Zero-range trimers of one atom each of ¹⁷⁴Yb, ⁷Li and ⁶Li

One atom each of ¹⁷⁴Yb, ⁷Li and ⁶Li are at rest in the continuum, with orbital angular momentum L = 0. Units are such that ħ²/2m = 1/29, 6/7 and 1. The ¹⁷⁴Yb–⁶Li and ⁷Li–⁶Li pairs alone have zero-range s-wave forces, which act only while the third particle's wave number q is below Λ = 1. The scattering length is a₁ = −50, −100, −3000, ∞, 5000, 300 or 40 for the first, with a₂ = ∞. Enclose the trimers' energies E = −B.

Bounds and ranges are rounded outwards (lower ends down, upper ends up), with λ and each entry of Schur's maximum rounded up. Percentage excesses and successive ratios come from the printed bounds.

Counting levels. Below the dimer threshold, the number of levels under −B equals the number of eigenvalues above 1 of the Skorniakov–Ter-Martirosian kernel K(q, q′) on 0 < q < Λ (Birman–Schwinger). With k = ħ²/2m, a pair ij and its spectator l have kinetic energy κp² + νq², where κ = kᵢ + kⱼ and ν = kₗ + kᵢkⱼ/κ, and d(q) is the pair's inverse scattering amplitude. Passing a particle k from a pair κ to a pair κ′ contributes w/(π sin φ) times the Legendre function Q₀(z) = artanh(1/z), where sin φ = k/√(κκ′) and w counts the exchanges:
¹⁷⁴Yb–⁶Li has κ = 30/29 and ν ≈ 0.8905, so d₁(q) = √(0.8608q² + (29/30)B) − 1/a₁;
⁷Li–⁶Li has κ = 13/7 and ν ≈ 0.4960, so d₂(q) = √(0.2671q² + (7/13)B) − 1/a₂;
w = 1 and sin φ ≈ 0.7215 give K₁₂ ≈ 0.4412 Q₀[((13/7)q² + (30/29)q′² + B)/(2qq′)]/√(d₁(q) d₂(q′)).
K is symmetric, and its other blocks vanish. These decimals are rounded, and everything is calculated from the unrounded κ, ν and sin φ.

Scale invariance. At B = 1/a = 0 and without the cut-off, each block multiplies q^(is − 1/2) by 2w sinh(φs)/[s sin 2φ cosh(πs/2)], with q measured in units of √κ. At s = 0 these form the matrix [0, 1.6132; 1.6132, 0], whose top eigenvalue is at most λ = 1.614. It falls to 1 at s₀ ∈ [0.71715, 0.71716], so when every a is infinite there is an Efimov tower, with energy ratios tending to exp(2π/s₀) ≈ 6.38×10³. Since Q₀ is positive and falls as B grows, Schur's test rules out levels below −B if d(q) ≥ λq√(ν/κ) for all q < Λ. Take a₁ = 300, where the threshold is at B ≈ 1.149×10⁻⁵. The worst q is Λ, so B ≤ max of κ(λΛ√(ν/κ) + 1/a)² − νΛ², that is of 1.44 and 0.797.

Sharper tests. A trace of K² or K⁴ below 1 also excludes levels. For two-sided bounds, K is interpolated at n Gauss points on each of about 9 panels (more at shallower depths). Analyticity bounds the error in the Hilbert–Schmidt norm by a δ ∝ 3⁻ⁿ, and no eigenvalue moves by more. For the lowest level:
test | B ≥ | B ≤ | its excess over the best lower bound | time
Schur's test | – | 1.44 | 54641% | <0.01 s
tr K² < 1 | – | 0.0301 | 1044% | 0.06 s
tr K⁴ < 1 | – | 0.0106 | 303% | 0.07 s
n = 7, δ ≈ 0.16 | – | 0.0144 | 447% | 0.2 s
n = 10, δ ≈ 0.0058 | 0.0024 | 0.0031 | 18% | 0.2 s
n = 14, δ ≈ 7.1×10⁻⁵ | 0.002628 | 0.002633 | 0.093% | 0.2 s
n = 19, δ ≈ 2.9×10⁻⁷ | 0.00263055 | 0.00263059 | 0.0015% | 0.3 s
At that level K's largest eigenvalues in size are about 1.000, −1.000, 0.377, −0.377 and 0.138; all but the 1 are slack in the traces. As the depth below threshold shrinks, the three highest eigenvalues rise (uncertified; the trace runs over all, unrounded):
depth | first | second | third | tr K²
0.3 | 0.2933 | 0.0251 | 0.00269 | 0.1734
0.03 | 0.6886 | 0.1571 | 0.0386 | 1.001
0.003 | 0.9860 | 0.3644 | 0.1313 | 2.251
0.0003 | 1.184 | 0.5798 | 0.2618 | 3.652
3×10⁻⁵ | 1.329 | 0.7787 | 0.4067 | 5.202
3×10⁻⁷ | 1.508 | 0.9986 | 0.5709 | 7.495
3×10⁻⁹ | 1.544 | 1.030 | 0.5924 | 7.919

The spectrum, with n = 19 (14 for the last column) and up to five levels. Depths are measured from the threshold.
a₁ | threshold B | depths of the levels | any other is shallower than
−50 | 0 | [0.001103, 0.001104] | 9×10⁻¹⁰
−100 | 0 | [0.001683, 0.001684] | 9×10⁻¹⁰
−3000 | 0 | [0.002350, 0.002351]; [1.169×10⁻⁷, 1.170×10⁻⁷] | 9×10⁻¹⁰
∞ | 0 | [0.0023750, 0.0023752]; [3.7139×10⁻⁷, 3.7143×10⁻⁷] | 9×10⁻¹⁰
5000 | 4.138×10⁻⁸ | [0.002390, 0.002391]; [5.459×10⁻⁷, 5.460×10⁻⁷] | 9×10⁻¹⁰
300 | 1.149×10⁻⁵ | [0.002619, 0.002620]; [2.766×10⁻⁷, 2.768×10⁻⁷] | 1×10⁻⁹
40 | 0.0006466 | [0.003954, 0.003955] | 6×10⁻⁸
At a = ∞ successive ratios lie in [6394, 6396], against the limit of about 6.38×10³.